10 repelling beads joined by 9 springs into a tree

Classical beads a to j move in a plane. Each of the springs ab, bc, cd, cj, de, ef, fg, fi, gh has the energy r²/2, and each of the 45 pairs of beads adds −ln r, r being their distance. Springs can cross. Enclose the lowest energy E₀.

Bounds are rounded outwards (lower ones down, upper ones up), the best c down, and energies in other dimensions up. Gaps come from the printed bounds.

For any w > 0, −ln r ≥ m(w) − wr²/2 with m = (1 + ln w)/2, and equality at w = 1/r². Giving each pair a weight w leaves Σ m(w) plus a quadratic form in the positions, with the matrix Ω = L − L(w), where L is the springs' graph Laplacian and L(w) that of the weights. So Ω ⪰ 0 proves E₀ ≥ Σ m(w).

Equal weights. The degrees are 1, 2, 3, 2, 2, 3, 2, 1, 1, 1, and det(λ − L) = λ(λ − 1)(λ − 2)(λ³ − 7λ² + 13λ − 5)(λ⁴ − 8λ³ + 18λ² − 10λ + 1). Its lowest nonzero root, 0.1277, must cover the eigenvalue 10w of L(w), so w = 0.01277 and E₀ ≥ −75.62.

Paths. There are 9, 10, 9, 6, 6, 4, 1 pairs at graph distances D = 1, 2, 3, 4, 5, 6, 7. Try w = c/D². By Cauchy–Schwarz a pair's r² is at most D times the sum of r² along a shortest path, so it loads each spring there by c/D, shared equally among such paths. The loads, divided by c, are
de: 1 + 2/2 + 5/3 + 6/4 + 6/5 + 4/6 + 1/7 = 7.1762
cd ef: 1 + 3/2 + 4/3 + 5/4 + 6/5 + 4/6 + 1/7 = 7.0929
bc fg: 1 + 3/2 + 3/3 + 2/4 + 3/5 + 3/6 + 1/7 = 5.2429
cj fi: 1 + 2/2 + 2/3 + 1/4 + 2/5 + 1/6 = 3.4833
ab gh: 1 + 1/2 + 2/3 + 1/4 + 1/5 + 2/6 + 1/7 = 3.0929
Loads up to 1 keep Ω ⪰ 0, so c ≈ 0.1393. The unrounded c gives m ≈ −0.4854, −1.1785, −1.5840, −1.8717, −2.0948, −2.2771, −2.4313 and E₀ ≥ −65.75. Testing Ω directly allows c = 0.1725, for −60.95.

Free weights. E is convex in the Gram matrix of the beads, so its minimum in 9 dimensions is easy to find, and its unrounded distances give the best w, here rounded down.
pairs | D | r | w | m
ab gh | 1 | 1.625 | 0.378 | 0.0136
bc fg | 1 | 2.375 | 0.177 | −0.3658
cd ef | 1 | 2.860 | 0.122 | −0.5519
cj fi | 1 | 1.425 | 0.492 | 0.1454
de | 1 | 2.832 | 0.124 | −0.5437
ac fh | 2 | 3.999 | 0.0625 | −0.8863
bd eg | 2 | 5.144 | 0.0377 | −1.1390
bj gi | 2 | 2.595 | 0.148 | −0.4553
ce df | 2 | 5.692 | 0.0308 | −1.2401
dj ei | 2 | 3.769 | 0.0704 | −0.8268
ad eh | 3 | 6.754 | 0.0219 | −1.4106
aj hi | 3 | 4.031 | 0.0615 | −0.8944
be dg | 3 | 7.953 | 0.0158 | −1.5739
cf | 3 | 8.552 | 0.0136 | −1.6488
di ej | 3 | 6.504 | 0.0236 | −1.3733
ae dh | 4 | 9.547 | 0.0109 | −1.7595
bf cg | 4 | 10.800 | 0.00857 | −1.8797
ci fj | 4 | 9.329 | 0.0114 | −1.7371
af ch | 5 | 12.382 | 0.00652 | −2.0164
bg | 5 | 13.093 | 0.00583 | −2.0724
bi gj | 5 | 11.466 | 0.0076 | −1.9398
ij | 5 | 10.246 | 0.00952 | −1.8272
ag bh | 6 | 14.691 | 0.00463 | −2.1876
ai hj | 6 | 13.000 | 0.00591 | −2.0656
ah | 7 | 16.294 | 0.00376 | −2.2917
Ω has the diagonal 0.444, 1.217, 2.076, 1.543, 1.543, 2.076, 1.217, 0.444, 0.17, 0.17, and exact elimination finds only the positive pivots 0.444, 0.346, 0.504, 0.455, 0.306, 0.327, 0.301, 0.0007, 0.0004. So E₀ ≥ −56.672. Weights of 14 digits (0.01 s) give −56.627834, and with the best of 150 descents in 2D,
−56.627834 ≤ E₀ ≤ −56.627833.

Relative to the spring energy, which the virial theorem fixes at 22.5, the gap is 84% with equal weights, 41% with paths, 19% with the best c and under 0.0001% with free weights. The relaxed optimum spans 2 dimensions (numerically), with Σx² = 305, 6.90 along its principal axes. In 1D the best found is −50.684.